First hole band in a continuum model of twisted bilayer MoS₂ at 2.5°, with a 2 meV bias

Take a moiré period of 7.2 nm and a mass of 0.55 mₑ, rounded so that a wave p = (h, j), in reciprocal vectors 60° apart, costs 70|p|² = 70(h² + hj + j²) meV. Summing over g = (1, 0), (−1, 1), (0, −1), and with illustrative couplings, one valley's holes see −30 Σ cos(g·r + 108°) + 1 in layer 1 and −30 Σ cos(g·r − 108°) − 1 in layer 2. Tunnelling out of layer 2 multiplies by −24 Σ exp(iq·r), over q = (−1/3, −1/3), (2/3, −1/3), (−1/3, 2/3). Bloch vector k has p = k + G + K in layer 1 and k + G − K in layer 2, with K = (1/3, 1/3). G is any reciprocal vector. With bands E₁(k) ≤ E₂(k) ≤ …, bound the first one's width W and the gap Δ = min E₂ − max E₁, and test whether the band is topological.

Bounds not marked as approximate are rounded outwards (lower ones down, upper ones up), scaled squared distances up and margins down. Percentages and bounds on W and Δ come from the printed numbers.

The potential is at least −89.1 and the tunnelling at most 72 in norm, so H ≥ 70|p|² − 161.1. Using that on the waves beyond a cutoff, in the Schur complement, gives a lower matrix to set against Ritz's. At Γ and ±K, combine each wave with its turns by 120°, which takes (1, 0) to (−1, 1), and by 240°, weighted by 1, ωᵐ and ω²ᵐ, with ω = exp(2πi/3). H conserves this rotation index m, and the waves with |p|² ≤ 1/3 give these small matrices:

k | m | layer: diagonal entry | size of coupling | lowest level ≤ | with more waves
Γ | 0 | 1: 70/3 + 1 − 30 cos 108° ≈ 33.604; 2: 70/3 − 1 − 30 cos 108° ≈ 31.604 | 48 | −15.40 | [−19.05, −19.04]
Γ | 1 | 1: 70/3 + 1 − 30 cos 228° ≈ 44.41; 2: 70/3 − 1 − 30 cos 228° ≈ 42.41 | 24 | 19.39 | [−3.06, −3.05]
Γ | 2 | 1: 70/3 + 1 − 30 cos 348° ≈ −5.01; 2: 70/3 − 1 − 30 cos 348° ≈ −7.01 | 24 | −30.03 | [−32.98, −32.97]
K | 0 | 1: 70/3 + 1 − 30 cos 108° ≈ 33.60; 2: −1 | 24√3 | −28.72 | [−38.47, −38.46]
K | 1 | 1: 70/3 + 1 − 30 cos 348° ≈ −5.01 | – | −5.01 | [−24.16, −24.15]
K | 2 | 1: 70/3 + 1 − 30 cos 228° ≈ 44.41 | – | 44.41 | [6.98, 6.99]
−K | 0 | 1: 1; 2: 70/3 − 1 − 30 cos 108° ≈ 31.60 | 24√3 | −27.99 | [−37.40, −37.39]
−K | 1 | 2: 70/3 − 1 − 30 cos 348° ≈ −7.01 | – | −7.01 | [−25.92, −25.91]
−K | 2 | 2: 70/3 − 1 − 30 cos 228° ≈ 42.41 | – | 42.41 | [6.41, 6.42]

In the whole zone |k| ≤ 1/√3, and one lower matrix serves for all levels below −17 if the omitted waves lie higher:

waves | omitted waves at least | upper − lower for E₁ and E₂ at the corners
24 | 70(√(13/3) − 1/√3)² − 161.1 ≈ −3 | up to about 44
42 | 70(√(19/3) − 1/√3)² − 161.1 ≈ 102 | up to about 0.19
72 | 70(√(31/3) − 1/√3)² − 161.1 ≈ 326 | up to about 0.00075

The rotations and a mirror with complex conjugation leave 1/6 of the zone, a triangle with corners Γ = (0, 0), K′ = (2/3, −1/3) and K = (1/3, 1/3) (K′ is equivalent to −K). Cut it into cells, and let μ ≤ E₁ be the lower matrix's least eigenvalue. For any point c, μ − 70|k − c|² is concave in k, so its least value at the corners bounds the whole cell. With rounded entries, four triangles give E₁ ≥ −41.71:

corners | μ there | c | 70 × squared distance to c | least difference
Γ, (1/3, −1/6), (1/6, 1/6) | −32.98, −35.85, −36.32 | (0.24, 0.01) | 4.21, 1.65, 1.30 | −37.62
(1/6, 1/6), (1/3, −1/6), K | −36.32, −35.85, −38.47 | (0.33, 0.12) | 1.49, 5.69, 3.24 | −41.71
(1/3, −1/6), (1/2, 0), K | −35.85, −37.38, −38.47 | (0.33, 0.12) | 5.69, 1.61, 3.24 | −41.71
(1/3, −1/6), K′, (1/2, 0) | −35.85, −37.40, −37.38 | (0.54, −0.17) | 2.95, 1.55, 1.66 | −39.04

From above, freeze each cell's lowest state at its centre. Its energy is convex in k, so the corners prove E₁ ≤ −30.18:

corners | frozen state's energy there
Γ, (1/3, −1/6), (1/6, 1/6) | −30.18, −33.43, −33.80
(1/6, 1/6), (1/3, −1/6), K | −35.75, −30.25, −35.12
(1/3, −1/6), (1/2, 0), K | −31.04, −36.91, −34.35
(1/3, −1/6), K′, (1/2, 0) | −34.43, −35.68, −35.25

E₂ is bounded from below like E₁, after adding to the lower matrix a large multiple of the projector on the centre's lowest state, which has rank one. Conversely, E₁ ≤ −38.46720 at K, E₁ ≥ −32.97825 at Γ and E₂ ≤ −25.91163 at −K, so Δ ≤ 7.06662 and W ≥ 5.48895. The slack is the distance to that, as a share of it. Now bisect the worst cell repeatedly, each half keeping its parent's bound if that is better. Here the corner values and distances aren't rounded.

triangles, at most | min E₁ ≥ | max E₁ ≤ | min E₂ ≥ | W ≤ | slack | time
4 | −41.64 | −30.18 | −30.56 | 11.46 | 109% | 0.2 s
16 | −38.510 | −32.942 | −26.183 | 5.568 | 1.4% | 0.8 s
64 | −38.46746 | −32.97819 | −25.91194 | 5.48927 | 0.0058% | 3.2 s

So 5.48895 ≤ W ≤ 5.48927 and 7.06625 ≤ Δ ≤ 7.06662 meV. The band is isolated, with Δ/W ≥ 1.2, and has m = 2, 0 and 0 at Γ, K and −K. Up to sign, their sum is the Chern number modulo 3, so it isn't zero.

As the tunnelling varies from its 24 meV, these are the lowest state's m and the least margin by which it lies below the next:

tunnelling | Γ | K | −K
2 | 2, by 2.5 | 0, by 6.1 | 0, by 2.1
5 | 2, by 4.4 | 0, by 6.4 | 0, by 2.4
12 | 2, by 9.6 | 0, by 8.0 | 0, by 4.4
30 | 2, by 6.0 | 0, by 18 | 0, by 16